Closed-form bounds for a C₂₄H₁₈ hydrocarbon with four hexagons in the Hubbard model

The molecule is C₂₄H₁₈, with the SMILES C(C1=CC=CC=C1)=C1C=CC=C2C(=CC3=CC=CC=C3)C=CC=C12. Its 24 carbons, numbered in that order, have one π orbital each, and the 27 bonds are 1–2–…–7, 8–9–…–20, 21–22–23–24, 1–8, 2–7, 8–24, 12–24, 13–21 and 15–20. The Hamiltonian is H = −t Σ hᵢⱼ + U Σ nᵢ↑nᵢ↓, where hᵢⱼ = Σσ (c†ᵢσ cⱼσ + h.c.) hops along a bond. Here t = 1 and U = 2, so energies are in units of t.

We bracket E₀, the lowest energy of this finite lattice model with 24 π electrons, from the bond graph and its spectrum. Working figures are rounded, while bounds come from interval arithmetic.

Bounds are rounded outwards (lower ones down, upper ones up), and working figures to the nearest. Gaps and percentages come from the printed bounds, and a percentage after “at least” is rounded down.

The graph is bipartite, with the 12 atoms 1, 3, 5, 7, 9, 11, 13, 15, 17, 19, 22 and 24 on one sublattice and 12 on the other, so by Lieb's theorem the ground state has spin 0. Its adjacency matrix A has no zero eigenvalues, and the eigenvalues are ±x, where y = x² solves y¹² − 27y¹¹ + 315y¹⁰ − … + 16 = 0. So x = 2.4350, 2.1737, 2.0809, 1.7614, 1.4847, 1.3518, 1.1176, 1 (three times), 0.7865 and 0.1169. Dropping the repulsion gives E₀ ≥ −2Σx ≥ −32.618.

Langer and Mattis's bound splits H − 12 by spin, into two copies of Tσ + 0.5Σsᵢ(nᵢσ − ½), where Tσ is one spin's hopping and sᵢ = 2nᵢ,−σ − 1 = ±1 is conserved. With s the diagonal matrix of those signs, each is at least −½tr√(A² + 0.25 − 0.5(As + sA)). Changing sign on one sublattice reverses only the last term, so by concavity it can be dropped:
E₀ ≥ 12 − tr√(A² + 0.25) ≈ 12 − 2(2.4858 + 2.2305 + 2.1401 + 1.8310 + 1.5666 + 1.4413 + 1.2243 + 3×1.1180 + 0.9320 + 0.5135) = −23.4382, and the certified bound is E₀ ≥ −23.439.

Counting closed walks avoids the eigenvalues. From tr A² = 54, Jensen's inequality gives E₀ ≥ 12 − 24√(9/4 + 0.25) ≥ −25.948. The graph has 27 bonds, 36 two-bond paths, 48 three-bond paths, six three-armed stars and four 6-cycles, so tr A⁴ = 2×27 + 4×36 = 198 and tr A⁶ = 2×27 + 12×36 + 6×48 + 12×6 + 12×4 = 894. The Gauss rule with these moments of y = x² has nodes at the roots of 51y² − 299y + 252, 1.0204 and 4.8423, with weights 16.2787 and 7.7213. It can only overestimate √(y + 0.25), whose fourth derivative is negative, so E₀ ≥ −23.773, which recovers 87% of the 2.509 that Jensen lost.

For upper bounds, let the two spins fill the negative levels of −A with opposite staggered potentials ±Δ. At Δ = 0.2, with ω = √(x² + Δ²), each eigenvalue ±x contributes −x²/ω to the hopping energy and Δ/ω to the total staggered moment.

x | eigenvalues | ω | x²/ω | Δ/ω
2.4350 | 2 | 2.4432 | 2.4268 | 0.0819
2.1737 | 2 | 2.1829 | 2.1645 | 0.0916
2.0809 | 2 | 2.0905 | 2.0713 | 0.0957
1.7614 | 2 | 1.7727 | 1.7502 | 0.1128
1.4847 | 2 | 1.4981 | 1.4714 | 0.1335
1.3518 | 2 | 1.3665 | 1.3373 | 0.1464
1.1176 | 2 | 1.1354 | 1.1001 | 0.1761
1.0000 | 6 | 1.0198 | 0.9806 | 0.1961
0.7865 | 2 | 0.8115 | 0.7623 | 0.2465
0.1169 | 2 | 0.2317 | 0.0590 | 0.8632

The hopping energy is −32.1694, and the moment per atom is m = 0.21133. Each atom's double occupancy is (1 − mᵢ²)/4, and uneven moments only lower the total, so this spin-density wave's repulsion is at most 12(1 − m²) ≈ 11.4641, and E₀ ≤ −20.705. A self-consistent unrestricted determinant reaches −20.785, with |n↑ − n↓| = 0.51 (1, 14), 0.30 (9, 21), 0.29 (11, 23), 0.21 (3, 7, 10, 16, 20, 22), 0.20 (8, 13), 0.19 (5, 18), 0.18 (12, 24) and 0.14 (2, 4, 6, 15, 17, 19) on the atoms in brackets.

The free determinant Φ can also be mixed with Σ(nᵢ↑ − ½)(nᵢ↓ − ½)Φ. Φ's bond orders pᵢⱼ = (sign A)ᵢⱼ are 0.494 (1–2), 0.633 (1–8), 0.575 (2–3), 0.689 (3–4), 0.649 (4–5), 0.536 (8–9), 0.442 (8–24), 0.713 (9–10), 0.617 (10–11), 0.639 (11–12) and 0.506 (12–24) up to symmetry. Before rounding, they have Σp⁴ = 4.055 over all pairs and Σp³ = 6.239 over bonds. By Wick's theorem the new state has norm² v = (24 + 2×4.055)/16 = 2.007, and lies (32.617 + 2×6.239)/(4v) = 5.617 above Φ. This two-state mixture has about −20.617 + 2.8085 − √(2.8085² + 4v), and gives E₀ ≤ −21.797.

With the two-state mixture, −23.439 ≤ E₀ ≤ −21.797, a gap of 7.5% of that state's binding energy from separate atoms. A matrix-product state of bond dimension 200 reaches −22.249, so at least 27% of that gap is on the upper side. The ground state is also a trial state at any other U′, with energy E₀ + (U′ − 2)D, where D = Σ⟨nᵢ↑nᵢ↓⟩. Langer and Mattis's bound is −29.858 at U′ = 0.5 and −17.705 at U′ = 4, so (−17.705 + 22.249)/2 ≤ D ≤ (−22.249 + 29.858)/1.5. The mean double occupancy D/24 therefore lies between 0.094 and 0.212.